Which solvable potential comes closest to the cut-off Coulomb potential in two dimensions?

In the continuum in two dimensions, H = −½∇² + V(r) in atomic units, with V(r) = −1/(r + 0.25). With n radial nodes, bound the levels (n = 0, |m| = 1), (n = 1, m = 0), (n = 0, |m| = 2) and (n = 1, |m| = 1) by pointwise comparison with solvable potentials. Errors, in brackets, are relative to the binding energy.

Bounds are rounded outwards (lower ones down, upper ones up). Errors and the gap come from the printed numbers.

Let U be V plus the centrifugal term. If U − W ≥ c everywhere, min–max puts each level above c plus W's level, and U − W ≤ c puts it below. Each c is proved in interval arithmetic, for rounded parameters. Only some of the forms tried are listed. On each side the last is the best, leaving aside any that barely improves on a simpler one. Errors are measured from the middle of the node count's interval.

For n = 0, |m| = 1, U = −1/(r + 0.25) + 0.375/r², and a validated node count gives −0.17469 < E < −0.17468.
- The Coulomb form, W = ½[s(s − 1)/r² − b/r], has the level ½[−b²/(2n + 2s)²]. With s = 1.5 and b = 1.67: W = 0.375/r² − 0.835/r and U − W ≥ −0.02974, tightest at r ≈ 2.6. Adding ½[−(1.67/3)²] ≈ −0.15494 gives E ≥ −0.1847 (5.7%).
- From below, the search found no gain from moving s away from 1.5 in the Coulomb form.
- Kratzer, with s = 1.69 and b = 1.99: W = 0.58305/r² − 0.995/r and U − W ≤ 0.00113, tightest at r ≈ 2.2. Adding ½[−(1.99/3.38)²] ≈ −0.17332 gives E ≤ −0.1721 (1.5%).
- The trigonometric Rosen–Morse form, W = ½[s(s − 1)α²/sin²(αr) − bα cot(αr)], has the level ½[−b²/(2n + 2s)² + α²(n + s)²] inside a wall at π/α. With α = 0.062, s = 1.64 and b = 1.87: W = 0.0020173312/sin²(0.062r) − 0.05797 cot(0.062r) and U − W ≤ −0.01617, tightest at r ≈ 5.2. Adding ½[0.10168² − (1.87/3.28)²] ≈ −0.15735 gives E ≤ −0.1735 (0.68%).
The gap is 6.4%. This is how far the two best curves lie from U:
r | 0.99 | 1.9 | 3.4 | 5.5 | 8.1
probability inside r | 2% | 14% | 50% | 85% | 98%
Coulomb, below | 0.0667 | 0.0041 | 0.0014 | 0.0076 | 0.0131
trigonometric Rosen–Morse, above | 0.0005 | 0.0013 | 0.0005 | 0.00002 | 0.0010

For n = 1, m = 0, U = −1/(r + 0.25) − 0.125/r², and a validated node count gives −0.1370 < E < −0.1369.
- Coulomb, with s = 0.5 and b = 1.67: W = −0.125/r² − 0.835/r and U − W ≥ −0.0298, tightest at r ≈ 2.6. Adding ½[−(1.67/3)²] ≈ −0.1549 gives E ≥ −0.185 (35%).
- Kratzer, with s = 1.1 and b = 1.95: W = 0.055/r² − 0.975/r and U − W ≤ 0, tightest at r = ∞. Adding ½[−(1.95/4.2)²] ≈ −0.1078 gives E ≤ −0.107 (22%).
- Trigonometric Rosen–Morse, with α = 0.067, s = 1 and b = 1.8: W = −0.0603 cot(0.067r) and U − W ≤ −0.0214, tightest at r ≈ 0.70 and 6.9. Adding ½[0.134² − (1.8/4)²] ≈ −0.0923 gives E ≤ −0.113 (17%).

For n = 0, |m| = 2, U = −1/(r + 0.25) + 1.875/r², and a validated node count gives −0.0731273 < E < −0.0731272.
- Coulomb, with s = 2.5 and b = 1.86: W = 1.875/r² − 0.93/r and U − W ≥ −0.00508, tightest at r ≈ 6.8. Adding ½[−(1.86/5)²] ≈ −0.06919 gives E ≥ −0.0743 (1.6%).
- Kratzer, with s = 2.62 and b = 2.01: W = 2.1222/r² − 1.005/r and U − W ≤ 0.000643, tightest at r ≈ 5.4. Adding ½[−(2.01/5.24)²] ≈ −0.073570 gives E ≤ −0.07292 (0.28%).
- Trigonometric Rosen–Morse, with α = 0.01, s = 2.61 and b = 1.99: W = 0.000210105/sin²(0.01r) − 0.00995 cot(0.01r) and U − W ≤ −0.0007031, tightest at r ≈ 7.4. Adding ½[0.0261² − (1.99/5.22)²] ≈ −0.0723260 gives E ≤ −0.073029 (0.13%).

For n = 1, |m| = 1, U = −1/(r + 0.25) + 0.375/r², and a validated node count gives −0.068968 < E < −0.068967.
- Coulomb, with s = 1.5 and b = 1.86: W = 0.375/r² − 0.93/r and U − W ≥ −0.00508, tightest at r ≈ 6.8. Adding ½[−(1.86/5)²] ≈ −0.06919 gives E ≥ −0.0743 (7.7%).
- Kratzer, with s = 1.7 and b = 1.99: W = 0.595/r² − 0.995/r and U − W ≤ 0, tightest at r = ∞. Adding ½[−(1.99/5.4)²] ≈ −0.06790 gives E ≤ −0.0679 (1.5%).
- Trigonometric Rosen–Morse, with α = 0.021, s = 1.67 and b = 1.95: W = 0.00024671745/sin²(0.021r) − 0.020475 cot(0.021r) and U − W ≤ −0.003404, tightest at r ≈ 1.8 and 9.6. Adding ½[0.05607² − (1.95/5.34)²] ≈ −0.065102 gives E ≤ −0.06850 (0.68%).

By these comparisons, the step from (n = 0, |m| = 1) up to (n = 1, m = 0) is between −0.012 and 0.072, which leaves their order open.